Stark shift of methacryloyl chloride at 40 kV/cm

Treat methacryloyl chloride (SMILES C=C(C)C(=O)Cl), with the dihedral O–C–C–C(also bonded to H and H) near 180°, as a rigid rotor with principal axes a, b and c, ignoring nuclear spin and any torsion or inversion (whose tunnelling can average away a component of a real dipole). Its calculated dipole (B3LYP/def2-SVPD) is 2.48 D along the a axis and 2.26 D along the b axis. With no angular momentum about the field, a state is a function of the field's direction n = (x, y, z) in the frame (a, b, c). In GHz, with its rounded rotational constants, a coupling of 0.5034 per D·kV/cm and L = −i n×∇ on the unit sphere,

H = 4.77 L_x² + 2.22 L_y² + 1.53 L_z² − 49.9x − 45.5y.

Bound its lowest eigenvalue E, and how well 40 kV/cm orients the dipole. All claims are about this model, not about experiment.

Bounds, including derived ones and any figure marked "at least", are rounded outwards (lower ones down, upper ones up), and the field term's minimum is rounded down. Gaps and percentages come from the printed bounds.

The field term alone gives E ≥ −67.5297. To use the kinetic energy, take Barta's bound E ≥ min Hψ/ψ with ψ = exp(k·n). The linear part of this local energy is (3.75k_x − 49.9)x + (6.3k_y − 45.5)y, when k_z = 0, and the rest is −4.77(n×k)_x² − 2.22(n×k)_y² − 1.53(n×k)_z². Cancelling the linear part, with k ≈ (13.3, 7.22, 0), proves E ≥ −642, worse than before. The better choice k = (2.4, 1.9, 0) has

Hψ/ψ ≈ −40.9x − 33.53y − 5.523x² + 13.954xy − 8.813y² − 30.007z².

Add 30.01(x² + y² + z² − 1), which is zero, and complete the squares:

24.49(x + 0.2849y − 0.8351)² + 19.21(y − 0.5694)² + 0.0031z² − 53.317.

Done in exact fractions, this gives E ≥ −53.32.

From above, k = (3, 2.4, 0) has |⟨n⟩| = coth 2|k| − 1/(2|k|) = 0.869856, with |k| = 3.84187, and energy (0.869856/3.84187)(1.875·3² + 3.15·2.4² − 49.9·3 − 45.5·2.4). Hence E ≤ −50.68.

For a convergent ladder, keep the spherical harmonics up to J, and within the rest replace the field term by its minimum, about −67.5297. That lowers H and leaves only shell J + 1 coupled; higher shells lie above 1.53(J + 2)(J + 3) − 67.5297. At J = 0 the coupled levels solve E = −49.9²/[3(−63.78 − E)] − 45.5²/[3(−61.23 − E)], the rest of shell 1 lies at −60.54, and the bound is the least of all these.

J | lower | Ritz (upper) | gap/|E| | time
0 | −82 | 0 | 161% | 5 ms
1 | −75 | −36 | 77% | 7 ms
2 | −65 | −47 | 35% | 5 ms
3 | −54.4 | −50.1 | 8.5% | 8 ms
4 | −51.10 | −50.76 | 0.67% | 8 ms
5 | −50.879 | −50.856 | 0.045% | 10 ms
6 | −50.8670 | −50.8658 | 0.0024% | 20 ms
7 | −50.866489 | −50.866443 | 9.0×10⁻⁵% | 10 ms
8 | −50.866472 | −50.866470 | 3.9×10⁻⁶% | 20 ms

So the exponentials miss E by 4.8% from below and 0.37% from above, and the ladder passes them at J = 4 and J = 4. Second-order perturbation theory, −(49.9²/3.75 + 45.5²/6.3)/3 = −331, is too low by at least 280. Harmonic libration about the field, with quanta 14.38 and 21.36, gives half their sum less 67.5297, or −49.66, too high by at least 1.2. Taken alone, the dipole along a gives [−37.200, −37.199] and the dipole along b gives [−30.487, −30.486]; their sum is too low by at least 16.

E is concave in the field, and its slope against the relative field is −√(49.9² + 45.5²)⟨cos⟩, for the angle between dipole and field. At 39.6 and 40.4 kV/cm it is at least −50.281 and −51.45241, against at most −50.86647 midway. So (−50.281 + 50.86647)/0.01 ≤ √(49.9² + 45.5²)⟨cos⟩ ≤ (−50.86647 + 51.45241)/0.01, and for methacryloyl chloride ⟨cos⟩ lies in [0.86698, 0.86768]. The last Ritz state has ⟨n⟩ = (0.678, 0.544, 0), uncertified, for a dipole along (0.739, 0.674, 0). The next eigenvalue of this H, 3.75 above E without a field, lies in [−35.33342, −35.33337] by the last row's matrices, which is 15.5330 to 15.5332 above it.

Gaps and ratios use the printed bounds unless stated. Intermediate decimals and uncertified values are each rounded from full precision. The comparisons with E use the table's best bounds, which are tighter than the worked exponentials'.